Magnetization curves of an Ising model on the Shastry–Sutherland lattice, with J₁, J₂ and J₅

The infinite Shastry–Sutherland lattice has sites (1,−2), (−2,−1), (2,1), (−1,2), repeated with periods (6,0) and (0,6), with metric R² = x² + y². Each site has a spin σ = ±1, and H = Σ J σᵢσⱼ, counting each pair once, with couplings labelled by symmetry class.

class | R² | example | pairs per site
1 | 8 | (4,−1) to (2,1) | 1/2
2 | 10 | (2,1) to (−1,2) | 2
5 | 34 | (1,−2) to (−4,1) | 2

Bound the least energy per site E₀ at each magnetization M from 0 to 1, for (J₁, J₂, J₅) = (20, −5, 4), (12, 11, 2), (8, 1, 4), (6, 2, 3) and (4, 2, −1).

With spatial averages M = ⟨σ⟩ and C = ⟨σᵢσⱼ⟩, the energy per site is E = (1/2)J₁C₁ + 2J₂C₂ + 2J₅C₅. An inequality that holds in every state of a small cluster can be averaged over all the cluster's symmetry images. That makes it a linear constraint on these moments in any configuration, periodic or not. Below, a, b, c, … are the values on a cluster's sites, in order, and brackets give the classes of their pairs. Coexisting domains of two structures attain the chord between their points (M, E). Kanamori's method proves a chord to be E₀ by writing E minus the chord as a sum of nonnegative terms.

For (20, −5, 4), E = 10C₁ − 10C₂ + 8C₅. A search of periodic cells suggests these structures, with moments (M, C₁, C₂, C₅):
I: σ = −1 only where x ≡ 2 mod 3 (4-site cell); (0, −1, 0, 0); E = −10
II: σ = −1 only where y ≡ 1, 2 mod 9 (12-site cell); (1/3, −1/3, 1/3, −1/3); E = −28/3
III: σ = +1 everywhere; (1, 1, 1, 1); E = 8

On the pair a (4,−1), b (2,1) [in class 1], L₁ = ⟨(1−a)(1−b)⟩ = 1 − 2M + C₁ ≥ 0.
On the triangle a (2,1), b (−1,2), c (1,4) [bc in class 1; ab, ac in 2], ⟨(b+c−a)²⟩ = 3 + 2C₁ − 4C₂ ≥ 1, as the sum is odd, so L₂ = 1 + C₁ − 2C₂ ≥ 0.
On (4,−1), (−1,2), (1,4) [bc in 1; ab, ac in 5], (a+b+c)² ≥ 1 gives L₃ = 1 + C₁ + 2C₅ ≥ 0.
Chord I–II is exact, as E − (2M − 10) = L₁ + 5L₂ + 4L₃ ≥ 0.
On (1,−2), (−4,1) [in class 5], L₄ = ⟨(1−a)(1−b)⟩ = 1 − 2M + C₅ ≥ 0.
Chord II–III is exact, as E − (26M − 18) = 5L₁ + 5L₂ + 8L₄ ≥ 0.

So in a field, with energy E − hM, M = 0 for 0 < h < 2, M = 1/3 for 2 < h < 26 and M = 1 for h > 26. A linear program at fixed M also bounds E₀, starting from the range that the one-site moment leaves each term alone (Fréchet's inequalities). The table gives its bound at the M of I and II as larger clusters are admitted, and the worst gap there, relative to the 92/9 by which II beats a random arrangement with the same M, which has E = 8/9.

M | 0 | 1/3 | gap
each term alone (Fréchet) | −28 | −16 | 176%
plus L on ≤ 3 sites | −10 | −28/3 | 0

For (12, 11, 2), E = 6C₁ + 22C₂ + 4C₅. The candidates are:
IV: σ = −1 only where x ≡ 0 mod 2 (4-site cell); (0, 1, −1, −1); E = −20
V: σ = −1 only where y ≡ 1, 5 mod 9 (12-site cell); (1/3, −1/3, −1/3, 1/3); E = −8
VI: σ = −1 only where x + y ≡ 1 mod 3 (4-site cell); (1/2, 0, 0, 0); E = 0
III: M = 1, E = 32

On (2,1), (−1,2) [in class 2], L₅ = ⟨(1−a)(1−b)⟩ = 1 − 2M + C₂ ≥ 0.
On the sites of L₂, (a+b+c)² ≥ 1 gives L₆ = 1 + C₁ + 2C₂ ≥ 0.
On a (4,−1), b (2,1), c (−1,2), d (1,4) [ab, cd in 1; bc, bd in 2; ac, ad in 5], ⟨(a+b+c+d−1)²⟩ = 5 − 8M + 4C₁ + 4C₂ + 4C₅ ≥ 1, so L₇ = 1 − 2M + C₁ + C₂ + C₅ ≥ 0.
Chord IV–V is exact, as E − (36M − 20) = 14L₅ + 2L₆ + 4L₇ ≥ 0.
Chord V–VI is exact, as E − (48M − 24) = 2L₁ + 18L₅ + 4L₇ ≥ 0.
Chord VI–III is exact, as E − (64M − 32) = 6L₁ + 4L₄ + 22L₅ ≥ 0.
So M = 0 for 0 < h < 36, M = 1/3 for 36 < h < 48, M = 1/2 for 48 < h < 64 and M = 1 for h > 64. At M = 0 the linear program's bound, with Fréchet's inequalities always kept, drops from −20 to −24 without L₆. No other single L matters there.

For (8, 1, 4), E = 4C₁ + 2C₂ + 8C₅. The candidates are:
IV: M = 0, E = −6
II: M = 1/3, E = −10/3
VI: M = 1/2, E = 0
III: M = 1, E = 14

Chord IV–II is exact, as E − (8M − 6) = 2L₃ + 2L₄ + 2L₇ ≥ 0.
Chord II–VI is exact, as E − (20M − 10) = 2L₁ + 6L₄ + 2L₇ ≥ 0.
Chord VI–III is exact, as E − (28M − 14) = 4L₁ + 8L₄ + 2L₅ ≥ 0.
So M = 0 for 0 < h < 8, M = 1/3 for 8 < h < 20, M = 1/2 for 20 < h < 28 and M = 1 for h > 28. At M = 0 the linear program's bound drops from −6 to −26/3 without L₃. No other single L matters there.

For (6, 2, 3), E = 3C₁ + 4C₂ + 6C₅. The candidates are:
IV: M = 0, E = −7
VI: M = 1/2, E = 0
III: M = 1, E = 13

Chord IV–VI is exact, as E − (14M − 7) = 3L₄ + L₅ + 3L₇ ≥ 0.
Chord VI–III is exact, as E − (26M − 13) = 3L₁ + 6L₄ + 4L₅ ≥ 0.
So M = 0 for 0 < h < 14, M = 1/2 for 14 < h < 26 and M = 1 for h > 26.

For (4, 2, −1), E = 2C₁ + 4C₂ − 2C₅. The candidates are:
VII: σ = −1 only where y ≡ 1, 5, 8, 10 mod 12 (8-site cell); (0, 0, −1/2, 1/2); E = −3
V: M = 1/3, E = −8/3
III: M = 1, E = 4

On the sites of L₃, (b+c−a)² ≥ 1 gives L₈ = 1 + C₁ − 2C₅ ≥ 0.
On the sites of L₇, ⟨(b+c+d−a−1)²⟩ = 5 − 4M + 4C₂ − 4C₅ ≥ 1, so L₉ = 1 − M + C₂ − C₅ ≥ 0.
Chord VII–V is exact, as E − (M − 3) = (3/2)L₆ + (1/2)L₈ + L₉ ≥ 0.
Chord V–III is exact, as E − (10M − 6) = L₁ + 4L₅ + L₈ ≥ 0.
So M = 0 for 0 < h < 1, M = 1/3 for 1 < h < 10 and M = 1 for h > 10.

The searches whose results were kept took 0.01 s, with candidate clusters and inequalities already listed.